Frustrating spins 1/2 on a fan of 6 triangles

All 8 sites have spin s = 1/2. H = Σ J Sᵢ·Sⱼ over 13 bonds:
J = 2 on 2–8, 6–8
J = 1 on 1–2, 2–3, 3–4, 4–5, 4–8, 5–6, 6–7
J = x on 1–8, 3–8, 5–8, 7–8
As x rises from 0, bound the first point x* at which the ground state's total spin changes.

Bounds are rounded outwards (lower ones down, upper ones up), and the intercepts and slopes of the states' lines are rounded up. Percentages come from the printed bounds.

Write H = A + xB. For x ≤ 0, Lieb–Mattis applies to the sublattices {1,3,5,7,8} and {2,4,6}, of spins 5×1/2 = 5/2 and 3×1/2 = 3/2, so S = 1. Let E be the lowest energy with S = 1, and F that of the other 4 sectors. Certified diagonalization (<0.1 s) gives, at x = 0:
S | multiplets | energy ≥ | slope ⟨B⟩ ≤
0 | 14 | −4.105 | 0.424
1 | 28 | −4.392 | 0.817
2 | 20 | −3.097 | 0.619
3 | 7 | −1.102 | 0.180
4 | 1 | 2.749 | 1.001

Split B into solvable pieces, with S(…) summing spins:
  S₈·S(1,3,5,7) ≥ −(1/2)×(2 + 1) = −1.5
So B ≥ −1.5. By Weyl, F ≥ −4.105 − 1.5x while E's state at x = 0 gives E ≤ −4.391 + 0.817x, so x* ≥ 0.286/2.317 ≥ 0.123.

E and F are concave, so they lie above their chords and below their states' lines ⟨A⟩ + x⟨B⟩. The spin holds while one of E's lines is under F's chords, and has changed once one of F's lines is under E's chords. A coarse scan first finds the spin changed at x = 1.5, so start there.
x = 1.5: E ≥ −3.882 with line −2.934 − 0.631x, and F ≥ −3.913 (S = 0) with line −2.027 − 1.256x.
  −4.391 + 0.817x minus F's chord is −0.286 at 0 and 0.7475 at 1.5, so x* ≥ 1.5×0.286/1.0335 ≥ 0.41.
  −2.027 − 1.256x minus E's chord is 2.365 at 0 and −0.029 at 1.5, so x* ≤ 1.5×2.365/2.394 ≤ 1.49.
x = 1: E ≥ −3.779 with line −3.986 + 0.209x, and F ≥ −3.713 (S = 0) with line −4.055 + 0.344x.
  [0, 1] is safe: at worst, where two of E's lines meet at 0.405/0.608, −3.846 < −3.844.
  −3.986 + 0.209x minus F's chord is −0.064 at 1 and 0.2405 at 1.5, so x* ≥ 1 + 0.5×0.064/0.3045 ≥ 1.10.
  −2.027 − 1.256x minus E's chord is 0.496 at 1 and −0.029 at 1.5, so x* ≤ 1 + 0.5×0.496/0.525 ≤ 1.48.
x = 1.3: E ≥ −3.789 with line −3.408 − 0.291x, and F ≥ −3.673 (S = 0) with line −2.229 − 1.109x.
  [1, 1.3] is safe: at worst, where two of E's lines meet at 0.578/0.5, −3.744 < −3.693.
  −2.934 − 0.631x minus F's chord is −0.0813 at 1.3 and 0.0325 at 1.5, so x* ≥ 1.3 + 0.2×0.0813/0.1138 ≥ 1.442.
  −2.027 − 1.256x minus E's chord is 0.1292 at 1.3 and −0.029 at 1.5, so x* ≤ 1.3 + 0.2×0.1292/0.1582 ≤ 1.464.
x = 1.45: E ≥ −3.8519 with line −3.0518 − 0.5517x, and F ≥ −3.85 (S = 0) with line −2.0603 − 1.2342x.
  [1.3, 1.45] is safe: at worst, at 1.45, −3.851 < −3.850.
  −3.0518 − 0.5517x minus F's chord is −0.001765 at 1.45 and 0.03365 at 1.5, so x* ≥ 1.45 + 0.05×0.001765/0.035415 ≥ 1.4524.
  −2.0603 − 1.2342x minus E's chord is 0.00201 at 1.45 and −0.0296 at 1.5, so x* ≤ 1.45 + 0.05×0.00201/0.03161 ≤ 1.4532.

So 1.4524 ≤ x* ≤ 1.4532. The width is 0.055% of the lower end, and Weyl's bound reached 8.5% of that end. To first order in x, S = 0 would cross at (−4.105 + 4.392)/(0.817 − 0.424) ≈ 0.730. Classical spins start to cant near 0.616. Further diagonalization finds a ground state with S = 0 at x = 1.46, 1.5, 2, 3, 5 and 10.